Bounds on the spin states of a tetrahedral d⁴ complex

The cluster has eight orbitals and 10 electrons, with model parameters in eV:
- ion A: orbitals xz, yz, xy, z² and x²−y² at ε = −6.8, with xz, yz and xy raised by 1.5; U = 4, J = 0.6
- ligand L: orbitals xz, yz and xy at ε = 0; no interaction
Each atom has Σ εᵢnᵢ + U Σ nᵢ↑nᵢ↓, plus Kanamori's (U − 5J/2)nᵢnⱼ − 2J Sᵢ·Sⱼ + J(c†ᵢ↑c†ᵢ↓cⱼ↓cⱼ↑ + h.c.) for each pair of its orbitals. The hopping −t Σσ (c†ᵢσ cⱼσ + h.c.) has t = 0.6 for A(xz)–L(xz), A(yz)–L(yz) and A(xy)–L(xy). Ligand orbitals are named after the d orbitals whose symmetry they share.

E(S) is this finite model's lowest energy with total spin S, measured from −11 eV, the rounded minimum without hopping. Which spin is lowest, and how much of the Hilbert space does a proof need?

Bounds are rounded outwards (lower ones down, upper ones up, after a tiny safety margin that can shift even round values). Differences and percentages come from the printed numbers, and those marked ≤ are rounded up.

Write n(s) for an atom with n electrons and spin s. The atomic multiplets used below are
- A: 4(2) at −11; 4(1) at −9.690; 4(0) at −9.644; 5(5/2) at −7.5; 5(3/2) at −5.516, −4.5 and −3.3; 5(1/2) at −4.834, −3.716 and −2.221; 6(1) at 2.210 and 3.3; 6(2) at 2.4; 6(0) at 3.410
- L: 0 for any filling

Sort the states of spin S into classes by the multiplet on each atom. If a state's parts have lengths xₖ, then ⟨H⟩ ≥ Σ fₖxₖ² − 2Σ τₖₗxₖxₗ, where fₖ is class k's atomic energy and τₖₗ, for l < k, is the norm of the hopping between two classes. So this comparison matrix's lowest eigenvalue bounds E(S) from below. H also conserves the parity of the electron count in each of {A(xz), L(xz)}, {A(yz), L(yz)}, {A(xy), L(xy)}, A(z²) and A(x²−y²), so each parity sector can have its own matrix, and E(S) is at least the least of their bounds. Numerically a lowest state lies in (even, even, even, even, even) for S = 0, (odd, even, even, odd, even) for S = 1 and (even, odd, odd, odd, odd) for S = 2. There the matrix has 34 classes for S = 0, 29 classes for S = 1 and 12 classes for S = 2, of which the table lists the main ones.

class | A L | f | τ to earlier rows, S = 0 | τ to earlier rows, S = 1 | τ to earlier rows, S = 2 | x² at the bound, S = 2 | true weight
1 | 4(2) 6(0) | 0 | no such state | no such state | – | 0.947 | 0.948
2 | 4(1) 6(0) | 1.31 | no such state | – | no such state | – | –
3 | 4(0) 6(0) | 1.356 | – | no such state | no such state | – | –
4 | 5(5/2) 5(1/2) | 3.5 | no such state | no such state | 0.657 to 1 | 0.031 | 0.031
5 | 5(3/2) 5(1/2) | 5.484 | no such state | 0.967 to 2 | no such state | – | –
6 | 5(1/2) 5(1/2) | 6.166 | 1.45 to 3 | no such state | no such state | – | –
7 | 5(3/2) 5(1/2) | 6.5 | no such state | no such state | 0.805 to 1 | 0.015 | 0.014
8 | 5(1/2) 5(1/2) | 7.284 | no such state | 0.838 to 2 | no such state | – | –
9 | 5(3/2) 5(1/2) | 7.7 | no such state | no such state | 0.600 to 1 | 0.006 | 0.006
10 | 5(1/2) 5(1/2) | 8.779 | no such state | 0.354 to 2 | no such state | – | –
11 | 6(1) 4(1) | 13.21 | 1.44 to 6 | no such state | no such state | – | –
12 | 6(2) 4(0) | 13.4 | no such state | no such state | 0.930 to 4, 0.600 to 7, 0.520 to 9 | 0.0004 | 0.0003
13 | 6(1) 4(0) | 14.3 | no such state | 0.761 to 5, 0.701 to 8 | no such state | – | –
14 | 6(0) 4(0) | 14.41 | 1.07 to 6 | no such state | no such state | – | –
the rest | … | … | … | … | … | 0.0003 | 0.0003

With their entries unrounded, the whole matrices' lowest eigenvalues are at least 0.9325, 0.9545 and −0.2663. Next, keep all states below a cut in f. Alone they give an upper bound. Keeping their coupling to the rest, whose own block is replaced by floors from its comparison matrix, gives a lower bound. For S = 2 the cuts keep 3, 5, 26, 80 and 230 of 420 states. The last row is a verified diagonalization, and the others took 19 s in all.

method | E(0) | E(1) | E(2)
classes by charge alone | ≥ 0.919 | ≥ 0.893 | ≥ −0.389
classes by multiplet | ≥ 0.932 | ≥ 0.951 | ≥ −0.268
classes by multiplet and parity | ≥ 0.932 | ≥ 0.954 | ≥ −0.267
cut at 1 eV | ≥ 0.932 | ≥ 0.954 | [−0.267, 0.001]
cut at 3 eV | [0.932, 1.357] | [0.954, 1.311] | [−0.267, 0.001]
cut at 6 eV | [0.932, 1.357] | [0.954, 1.097] | [−0.267, −0.119]
cut at 10 eV | [0.932, 0.955] | [0.955, 0.975] | [−0.265, −0.256]
cut at 16 eV | [0.933, 0.934] | [0.960, 0.962] | [−0.264, −0.263]
all states | [0.9334, 0.9335] | [0.9608, 0.9609] | [−0.2633, −0.2632]

For S = 2 the multiplet bound in the sector shown misses the last row's upper end by 0.0031 eV, or 1.2% of |E(2)|, which measures the gain from hopping. Making the true state's couplings between classes all negative changes nothing, so the slack comes from its parts not attaining the norms and floors. The ground state is a quintet, as the same diagonalization puts the spins not shown at or above 3.42 eV, and the singlet is 1196.6 to 1196.8 meV higher. Given its upper bound, the rows down to classes by charge alone already exclude the other spins shown.

With every hopping scaled, the bound by multiplet and parity and a Lanczos vector give these brackets.

factor | E(0) | E(1) | E(2) | width/|E(2)|
0.25 | [1.32904, 1.32905] | [1.28761, 1.28765] | [−0.01686, −0.01683] | ≤0.18%
0.5 | [1.24816, 1.24822] | [1.22054, 1.22097] | [−0.06724, −0.06703] | 0.31%
1.5 | [0.4303, 0.4349] | [0.518, 0.548] | [−0.590, −0.576] | 2.4%
2 | [−0.234, −0.219] | [−0.080, 0.004] | [−1.029, −0.989] | 4.0%